Choosing moments to bound the energy of a C₁₂H₁₂ non-Kekulé diradical with one square in the Hubbard model

The molecule is C₁₂H₁₂, with the SMILES [CH2]C(=C)C=CC=C1C(=C)C=C1[CH2]. Its 12 carbons, numbered in that order, have one π orbital each, and the 12 bonds are 1–2–3, 4–5–6–7–8–9, 10–11–12, 2–4, 7–11 and 8–10. The Hamiltonian is H = −t Σ hᵢⱼ + U Σ nᵢ↑nᵢ↓, where hᵢⱼ = Σσ (c†ᵢσ cⱼσ + h.c.) hops along a bond. Here t = 1 and U = 4, so energies are in units of t.

E₀ is the lowest energy of this finite lattice model with 12 π electrons. Which of 10 families of constraints raise a lower bound on it most cheaply?

Bounds are rounded outwards (lower ones down, upper ones up), and in the table of candidates, shares between 1.5% and 2% are rounded down. Unless stated otherwise, gaps and percentages come from the printed numbers.

The Hückel levels are ±2.368, ±1.895, ±1.271, ±1, ±0.429 and 0 (twice), so 12 free electrons leave an open shell, with two in the two orbitals at 0, at a total of −13.93. With the interaction, the best determinant found, which breaks spin symmetry with |n↑ − n↓| up to 0.89, gives E₀ ≤ −5.432, and a Lanczos vector of spin 0 over 853,776 determinants gives E₀ ≤ −6.459. Their difference, 1.027, serves as the correlation energy.

A ground state makes the matrix ⟨A†B⟩ positive semidefinite for A, B in any list of operators, and has ⟨A†(Σnᵢ − 12)⟩ = 0, so the least ⟨H⟩ under these conditions is a lower bound. The first list has 1, cᵢσ, nᵢ, nᵢ↑nᵢ↓, cᵢ↑cᵢ↓, the spins Sᵢ and their adjoints. Averaging over spin rotations, particle–hole conjugation and the four permutations of the atoms that preserve H leaves 190 unknown moments, and the bound is −13.928, which up to rounding is no better than dropping the interaction. No state has the optimal moments found. They make atom 2 empty, single and double with probabilities p₀ = 0.000, p₁ = 1.000 and p₂ = 0.000, for which Cauchy–Schwarz limits √(⟨h₁₂⟩² + ⟨h₂₃⟩² + ⟨h₂₄⟩²) to √(8p₁)(√p₀ + √p₂) = 0.00, yet they have √(1.283² + 1.283² + 0.829²) = 1.99.

At atom 2 the equations of motion are
  [c₂↑, H] = −c₁↑ − c₃↑ − c₄↑ + 4n₂↓c₂↑,
  [n₂↓c₂↑, H] = 4n₂↓c₂↑ − (n₂↓c₁↑ − S⁻₂c₁↓ + c†₁↓c₂↑c₂↓) − (n₂↓c₃↑ − S⁻₂c₃↓ + c†₃↓c₂↑c₂↓) − (n₂↓c₄↑ − S⁻₂c₄↓ + c†₄↓c₂↑c₂↓).
They suggest some of these 10 candidates, each taken together with adjoints, spin-rotated images and i ↔ j:
- Hubbard operators: nᵢ↓cᵢ↑ on the 12 atoms
- spin-flip hops: c†ᵢ↑cⱼ↓ on the 12 bonds
- triplet pairs: cᵢ↑cⱼ↑ on the 12 bonds
- spin-dressed electrons: Sᶻᵢcⱼ↑ + S⁻ᵢcⱼ↓ on the 12 bonds
- charge-dressed electrons: nᵢcⱼ↑ on the 12 bonds
- exchange operators: Sᵢ·Sⱼ on the 12 bonds
- spin-dressed Hubbard operators: Sᶻᵢ(nⱼ↓ − ½)cⱼ↑ + S⁻ᵢ(nⱼ↑ − ½)cⱼ↓ on the 12 bonds
- distant pair dressings: c†ₖ↓cᵢ↑cᵢ↓ on the 14 pairs i, k two bonds apart
- distant hops: c†ᵢσ cₖσ′ on the 14 pairs i, k two bonds apart
- three-site density matrices: ρ ⪰ 0 on the 16 connected triples

Each round tries every candidate left. The table gives the share of the remaining gap that it closes, and in brackets the moments that it adds. Of those that close at least 2% and a third of the round's largest share, the best per added moment is kept. A row ends when its family is kept. We stop after six rounds. Figures for sets whose bounds aren't printed use unrounded values.

candidate | round 1 | round 2 | round 3 | round 4 | round 5 | round 6
Hubbard operators | 84% (56)
spin-flip hops | 1% (70) | 0% (70) | 11% (70) | 0% (48) | 0% (48) | 0% (48)
triplet pairs | 0% (35) | 0% (35) | 0% (35) | 0% (24) | 0% (24) | 0% (24)
spin-dressed electrons | 0% (129) | 56% (184)
charge-dressed electrons | 62% (129) | 17% (184) | 4% (278) | 11% (229) | 5% (323)
exchange operators | 0% (98) | 0% (98) | 0% (98) | 0% (68) | 0% (68) | 0% (68)
spin-dressed Hubbard operators | 0% (148) | 26% (184) | 20% (270) | 31% (229)
distant pair dressings | 0% (170) | 3% (239) | 1.8% (373) | 5% (335) | 6% (435) | 7% (535)
distant hops | 0% (329) | 0% (311) | 29% (285) | 0% (274) | 0% (274) | 0% (259)
three-site density matrices | 73% (364) | 25% (338) | 40% (289)

round | added | moments | largest block | seconds for the kept set | E₀ ≥ | gap/correlation energy
1 | Hubbard operators | 246 | 18 | 0.09 | −7.667 | 118%
2 | spin-dressed electrons | 430 | 34 | 0.2 | −6.990 | 52%
3 | three-site density matrices | 719 | 34 | 0.8 | −6.776 | 31%
4 | spin-dressed Hubbard operators | 948 | 50 | 1.2 | −6.678 | 21%
5 | charge-dressed electrons | 1271 | 66 | 2.5 | −6.667 | 20%
6 | distant pair dressings | 1806 | 84 | 5.6 | −6.653 | 19%

The spin-dressed electrons work together with the Hubbard operators: they raise the bound by under 0.001 in round 1, but by 0.677 in round 2. Once the Hubbard operators are in, the gain from three-site density matrices falls from 5.427 to 0.297. Leaving one family out of the final set multiplies its gap by 2.7 (Hubbard operators), 2.2 (spin-dressed electrons), 1.93 (three-site density matrices), 1.34 (spin-dressed Hubbard operators), 1.07 (charge-dressed electrons) and 1.07 (distant pair dressings).

Here are some uncertified moments of the optima found, beside the symmetry-averaged trial state's. Spin correlations are left out where the energy needn't fix them yet.

moment | round 1 | round 2 | round 6 | trial state
⟨n₁↑n₁↓⟩ | 0.045 | 0.051 | 0.055 | 0.056
⟨n₂↑n₂↓⟩ | 0.121 | 0.117 | 0.121 | 0.120
⟨n₄↑n₄↓⟩ | 0.080 | 0.090 | 0.097 | 0.096
⟨n₅↑n₅↓⟩ | 0.092 | 0.098 | 0.102 | 0.102
⟨n₆↑n₆↓⟩ | 0.089 | 0.096 | 0.103 | 0.101
⟨n₇↑n₇↓⟩ | 0.091 | 0.103 | 0.113 | 0.111
⟨n₈↑n₈↓⟩ | 0.108 | 0.110 | 0.116 | 0.116
⟨h₁₂⟩ | 1.035 | 0.976 | 0.956 | 0.976
⟨h₂₄⟩ | 0.857 | 0.804 | 0.780 | 0.701
⟨h₄₅⟩ | 1.085 | 1.128 | 1.145 | 1.171
⟨h₅₆⟩ | 1.020 | 0.927 | 0.895 | 0.818
⟨h₆₇⟩ | 1.025 | 1.090 | 1.117 | 1.130
⟨h₇₈⟩ | 0.719 | 0.668 | 0.661 | 0.606
⟨h₈₉⟩ | 1.133 | 1.108 | 1.107 | 1.122
⟨S₁·S₂⟩ | – | −0.371 | −0.326 | −0.338
⟨S₂·S₄⟩ | – | −0.278 | −0.212 | −0.165
⟨S₄·S₅⟩ | – | −0.449 | −0.424 | −0.438
⟨S₅·S₆⟩ | – | −0.319 | −0.273 | −0.228
⟨S₆·S₇⟩ | – | −0.425 | −0.396 | −0.403
⟨S₇·S₈⟩ | – | −0.232 | −0.153 | −0.131

With the multipliers checked in interval arithmetic, the families kept give −6.653 ≤ E₀ ≤ −6.459. For other values of U, here is the bracket with the first list and Hubbard operators, and the share of it that one more family closes.

U | 1 | 2 | 8 | 16
E₀ ≤ | −11.385 | −9.324 | −3.739 | −1.961
E₀ ≥ | −11.732 | −10.047 | −5.013 | −2.836
spin-flip hops | 0% | 0% | 0% | 0%
triplet pairs | 0% | 0% | 0% | 0%
spin-dressed electrons | 56% | 56% | 57% | 60%
charge-dressed electrons | 13% | 15% | 18% | 16%
exchange operators | 0% | 0% | 0% | 0%
spin-dressed Hubbard operators | 14% | 19% | 48% | 61%
distant pair dressings | 12% | 6% | 1% | 0.1%
distant hops | 0% | 0% | 0% | 0%
three-site density matrices | 25% | 22% | 32% | 39%